Extended Bose–Hubbard model on the triangular lattice at fixed chemical potential: moment bootstrap

Each site of the infinite triangular lattice holds any number of bosons, n = b†b. A site has 6 neighbours.
H = −Σ_⟨ij⟩ (b_i†b_j + h.c.) + (3/2) Σ_⟨ij⟩ n_i n_j + 6 Σ n_i(n_i − 1) − 7 Σ n_i.
Bound e, the lowest energy per site over all particle numbers.

Bounds and proved ranges are rounded outwards (lower ends down, upper ends up). Gaps come from the rounded bounds.

For a first lower bound, dropping (b_i − b_j)†(b_i − b_j) ≥ 0 and n_i n_j ≥ 0 from every bond leaves 6n(n − 1) − 13n on each site. For n = 0, 1, 2, … this convex function starts 0, −13, −14, −3, 20, so e ≥ −14.

Trial states give the upper bounds −5.25 from a mean-field product with ⟨n⟩ = 0.78 and |⟨b⟩| = 0.80; −5.36 from a product of clusters of 4 sites.

The bootstrap works with the moments of a large periodic lattice's ground state, which stays a ground state when averaged over the space group, complex conjugation and the global phase. Let 1 be a neighbour of site 0, and average over the choices. Then
e = −7⟨n⟩ + 6⟨b†²b²⟩ − 6⟨b₀†b₁⟩ + (9/2)⟨n₀n₁⟩.
Minimizing this under constraints that the ground state obeys gives a lower bound. For any operators O, the matrix ⟨O†O′⟩ is positive (positivity), and ⟨[H, O]⟩ = 0 (stationarity). As no O can lower the energy, the matrix G(O, O′) = ½⟨O†[H, O′] + O′†[H, O]⟩ is positive too (stability). For example,
G(b, b) = 7⟨n⟩ − 12⟨b†²b²⟩ + 6⟨b₀†b₁⟩ − 9⟨n₀n₁⟩
G(b†, b†) = −7 + 26⟨n⟩ + 12⟨b†²b²⟩ − 6⟨b₀†b₁⟩ + 9⟨n₀n₁⟩
G(n, n) = 6⟨b₀†b₁⟩
G(b², b²) = 2⟨b†²b²⟩ − 24⟨b†³b³⟩ + 12⟨b₀†²b₀b₁⟩ − 18⟨b₀†²b₁†b₀²b₁⟩
G(b†b², b†b²) = −5⟨b†²b²⟩ − 29⟨b†³b³⟩ − 12⟨b†⁴b⁴⟩ + 12⟨b₀†²b₀b₁⟩ − 9⟨b₀†²b₁†b₀²b₁⟩ + 6⟨b₀†³b₀²b₁⟩ − 9⟨b₀†³b₁†b₀³b₁⟩
G(b†², b†²) = −4 + 172⟨n⟩ + 142⟨b†²b²⟩ + 24⟨b†³b³⟩ − 24⟨b₀†b₁⟩ + 72⟨n₀n₁⟩ − 12⟨b₀†²b₀b₁⟩ + 18⟨b₀†²b₁†b₀²b₁⟩
G(b, b†b²) = −5⟨b†²b²⟩ − 12⟨b†³b³⟩ + 6⟨b₀†²b₀b₁⟩ − 9⟨b₀†²b₁†b₀²b₁⟩

The first rung is positivity for the operators 1, b₀², b₀³, and b, b† and n on site 0 and its 6 neighbours. Later rungs add stationarity and stability, which grow with the moments in use, and these groups of operators with their adjoints (not counting any that the first rung has):
hops (12 operators): b_i†b_j, n_j on bonds at site 0
far (24 operators): b within two steps
cubics (62 operators): b_i, n_i b_i, n_i b_j, b_i†b_j² on the hops' bonds
pairs (25 operators): b_i², b_i b_j there
quartics (37 operators): b_i†²b_i², b_i†²b_i b_j, n_i n_j there
integers: ⟨O†(n₀ − m)(n₀ − m − 1)O′⟩ is positive, for m = 0…3 and O of degree 2 or less
Each dual certificate is checked in interval arithmetic. Its residual is controlled by a priori bounds ⟨b†ᵏbᵏ⟩ ≤ 2.1, 2.3, 1.8, 1.7, … for k = 1, 2, …, which follow from G(bᵏ, bᵏ) ≥ 0.

Each row keeps the earlier constraints. Where there was a choice, the first column shows the gap that each candidate would leave, and the best was taken. Gaps to −5.36 are relative to the size of the best trial state's hopping energy, which is 3.85.
gap if added | added | moments | largest matrix | e ≥ | gap | seconds (other candidates excluded)
– | first rung | 9 | 8 | −8.51 | 82% | 0.03
– | stationarity and stability | 24 | 8 | −8.51 | 82% | 0.02
hops 23%, far 82%, cubics 23%, pairs 82%, quartics 82%, integers 82% | cubics | 70 | 38 | −6.26 | 23% | 0.07
hops 16%, far 22%, pairs 21%, quartics 18%, integers 23% | hops | 110 | 38 | −5.98 | 16% | 0.2
far 15%, pairs 15%, quartics 14%, integers 15% | quartics | 591 | 57 | −5.89 | 14% | 2
far 12%, pairs 14%, integers 14% | far | 858 | 57 | −5.82 | 12% | 5
pairs 12%, integers 11% | integers | 858 | 57 | −5.80 | 11% | 6
– | pairs | 859 | 57 | −5.80 | 11% | 6
The last rung has 41 stationarity equations. Its gap is 18% without stability, 15% without hops, 14% without cubics, 14% without quartics, 13% without far, 12% without integers and still 11% without pairs or without stationarity.

Some optimal moments of the first and last rungs follow. They are uncertified, and quantities at an optimum use their unrounded values. Extremizing a moment on the last rung, with the energy held below the best trial state's, proves a range for it. A dash marks a first-rung moment that isn't in e, or a range that wasn't calculated.
moment | first rung | last rung | proved range
⟨n⟩ | 1.00 | 0.80 | 0.68 to 0.90
⟨b†²b²⟩ | 0.00 | 0.22 | 0.10 to 0.32
⟨b₀†b₁⟩ | 1.00 | 0.68 | 0.48 to 0.74
⟨n₀n₁⟩ | 1.000 | 0.569 | –
⟨b†³b³⟩ | – | 0.027 | –
At the last optimum, G(b, b†b²)² ≤ G(b, b) G(b†b², b†b²) reads 0.620² ≤ 1.93 × 1.03. The density is strictly between 0 and 1, which excludes a Mott insulator of integer filling. In all, −5.80 ≤ e ≤ −5.36. Fitted to the last rung's moments, the operator A ≈ b₀ + 0.76n₀b₀ − 0.27 Σ_j b_j + 0.044n₀ Σ_j b_j + 0.032 Σ_j n_j b_j has ⟨A†A⟩ = 0.0055 before rounding, against 0.80 for its first term alone, so its square is a nearly tight constraint.

With stationarity, stability, cubics, hops and quartics added, at other chemical potentials:
coefficient of Σ n | e ≥ | trial state's e | ⟨n⟩
−1 | −2.01 | −1.64 | 0.34 to 0.58
−4 | −3.71 | −3.26 | 0.50 to 0.75
−10 | −8.52 | −7.94 | 0.80 to 1.06
−13 | −11.58 | −10.95 | 0.94 to 1.21